Boundary terms in a cluster bound for the t–J model on the tetramerized chain at n = 3/4

Spin-½ electrons move on an infinite one-dimensional lattice with sites A, B, C and D in each cell, and the operators c are projected so that no site is doubly occupied. Each cell's bonds, with the far end's cell offset in brackets, are of three types:
  α (in tetramers): A–B, C–D, with t = 1, J = 1
  β (in tetramers): B–C, with t = 1, J = 1
  γ (between tetramers): D–A(1), with t = 0.5, J = 0.25
Each site has two bonds.

  H = Σ_bonds [−t T_ij + J(S_i·S_j − (1/4) n_i n_j)],

with T_ij = Σ_σ (c†_iσ c_jσ + h.c.), n_i = n_i↑ + n_i↓ and S_i the spin at i. There are n = 3/4 electrons per site, or 3 per cell, and e is the ground-state energy per site.

Take the cluster A0 B0 C0 D0 A1, with sites numbered 1 to 5 in that order. Sites are named by position, so B1 is site B of cell 1. Which equalities between the means of equivalent operators raise its lower bound on e most, starting from equal weights?

Bounds are rounded outwards (lower ones down, upper ones up). Gaps and percentages come from the printed numbers.

Averaging a ground state over the lattice's symmetries keeps its energy and gives equivalent terms equal means. The equivalent sites are A ~ D and B ~ C. So if a cluster operator h has the same total coefficient, for each type of term, as one cell of H − μ Σ n_i, then 4e − 3μ = ⟨h⟩, which is at least the lowest level λ of h over all sectors of particle number and Sᶻ. Each bound has its own best μ, and a cluster's means refer to a mixture of the lowest states of h with the right density. The cluster has the bonds α 12 34, β 23, γ 45. Equal weights give
  h = −(T_12 + T_23 + T_34) − 0.5 T_45 + (S_1·S_2 + S_2·S_3 + S_3·S_4) − 0.25(n_1 n_2 + n_2 n_3 + n_3 n_4) + 0.25 S_4·S_5 − 0.0625 n_4 n_5 − μ[(2/3)(n_1 + n_4 + n_5) + (n_2 + n_3)],
and e ≥ −0.73731 at μ ≈ 0.10. The largest sector has 30 states. Some of the means that should agree are (uncertified)
  T_12 0.386, T_34 0.512;
  S_1·S_2 −0.396, S_3·S_4 −0.250;
  n_1 n_2 0.604, n_3 n_4 0.455;
  n_1 0.815, n_4 0.706, n_5 0.704;
  n_2 0.785, n_3 0.732.

Upper bounds come from trial states. Uncorrelated sites, filled at random, have energy −117/1024. A Fermi sea with one fixed spin direction on each site in a quadrupled cell (a net spin of 0.12 per site, densities that differ by up to 0.51 on equivalent sites) gives e ≤ −0.49044. Matrix-product states of bond dimension 16, 40 and 100 give e ≤ −0.70558, −0.70621 and −0.70631. A gap is the distance from a lower bound to −0.70631, relative to the energy −117/1024 + 0.70631 ≈ 0.59205 gained over the uncorrelated sites.

If operators F and G are equivalent in the lattice, a multiple of F − G may be added to h, and the best one forces ⟨F⟩ = ⟨G⟩. We write S_ij = ½ c†_i σ c_j + h.c. (σ being the Pauli matrices). For the five types of operator whose means disagree most, among simple ones on up to three orbitals, imposing just the most violated relation gives
  n_1 n_2 − n_3 n_4, with mean 0.149: e ≥ −0.73567;
  S_3·S_4 − S_1·S_2, with mean 0.146: e ≥ −0.73434;
  n_1 T_34 − n_4 T_12, with mean 0.145: e ≥ −0.73577;
  n_2 T_13 − n_3 T_24, with mean 0.132: e ≥ −0.73587;
  T_34 − T_12, with mean 0.126: e ≥ −0.73614.
Each step below makes such trials and keeps the best, reoptimizing all coefficients. An arrow is a translation, and ~ another symmetry.
step | F | G | their sites | ⟨F⟩, ⟨G⟩ before | both after | lower bound | its rise as a share of the starting gap
1 | S_3·S_4 | S_1·S_2 | C0 D0 ~ A0 B0 | −0.250, −0.396 | −0.315 | −0.73434 | 10%
2 | n_3 T_12 | n_2 T_34 | C0 A0 B0 ~ B0 C0 D0 | 0.456, 0.402 | 0.425 | −0.73373 | 2.0%
3 | T_24 | T_13 | B0 D0 ~ A0 C0 | 0.264, 0.232 | 0.251 | −0.73326 | 1.5%
4 | n_1 | n_5 | A0 → A1 | 0.758, 0.719 | 0.749 | −0.73309 | 0.5%
5 | n_1 n_3 | n_2 n_4 | A0 C0 ~ B0 D0 | 0.527, 0.523 | 0.525 | −0.73308 | 0.03%
6 | S_3·S_24 | S_2·S_13 | C0 B0 D0 ~ B0 A0 C0 | −0.257, −0.261 | −0.259 | −0.73305 | 0.1%

Steps 2, 3, 5 and 6 bring in operators that h did not contain. Rounded to three decimals, the final certificate, at μ = 0.118, adds to h
  0.321(S_3·S_4 − S_1·S_2) + 0.139(n_3 T_12 − n_2 T_34) + 0.05(T_24 − T_13) + 0.032(n_1 − n_5) + 0.059(n_1 n_3 − n_2 n_4) + 0.068(S_3·S_24 − S_2·S_13).
With 0, 1, 2, … electrons the lowest levels are about 0.00, −1.74, −2.96, −3.286, −3.286, −2.91. The proved minimum gives e ≥ [−3.28627 + 0.118 × 3]/4 ≥ −0.73307. A separate certificate, not shown, has less rounded coefficients, and its own minimum over all particle numbers gives −0.73305.

Optimizing the weights of H's terms imposes 6 relations and gives −0.73307. Whole families add to that:
family | more relations | lower bound | share of that gap closed
+ S_k·S_ij | 6 | −0.73301 | 0.2%
+ n_k T_ij | 6 | −0.73302 | 0.2%
+ n_k S_i·S_j | 6 | −0.73304 | 0.1%
+ the families on up to two orbitals together | 3 | −0.73304 | 0.1%
+ the families on up to three orbitals together | 23 | −0.73301 | 0.2%
The single families' largest mismatches at the optimized weights are S_1·S_23 −0.214 against S_4·S_23 −0.216; n_3 T_24 0.238 against n_2 T_13 0.237; n_1 S_2·S_3 −0.115 against n_4 S_2·S_3 −0.116.
The families T_ij, S_i·S_j, n_i n_j and n_k n_i n_j, with five relations in all, gain next to nothing alone and have no row. The last row took <0.1 s from a warm start, and the six chosen relations reach 99.1% of its gain over their starting point.

The gap 0.02670 of the best bound splits among the terms of H by the difference of their uncertified means:
term | coefficient per site | mean in the bound | in the best trial state | part of the gap
T_ij on α bonds | −0.5 | 0.4721 | 0.4630 | 0.005
S_i·S_j on α bonds | 0.5 | −0.3054 | −0.2953 | 0.005
n_i n_j on α bonds | −0.125 | 0.5094 | 0.5118 | −0.0003
T_ij on β bonds | −0.25 | 0.4470 | 0.4751 | −0.007
S_i·S_j on β bonds | 0.25 | −0.2214 | −0.2193 | 0.001
n_i n_j on β bonds | −0.0625 | 0.5157 | 0.4944 | 0.001
T_ij on γ bonds | −0.125 | 0.4637 | 0.3322 | 0.016
S_i·S_j on γ bonds | 0.0625 | −0.2455 | −0.1375 | 0.007
n_i n_j on γ bonds | −1/64 | 0.5073 | 0.5473 | −0.001

Result: −0.73301 ≤ e ≤ −0.70631, a gap of 4.5%. The lower bound comes from adding the family S_k·S_ij, by a separate certificate that is not shown. The best mean-field energy found, −0.49044, is too high by 0.21587 to 0.24257.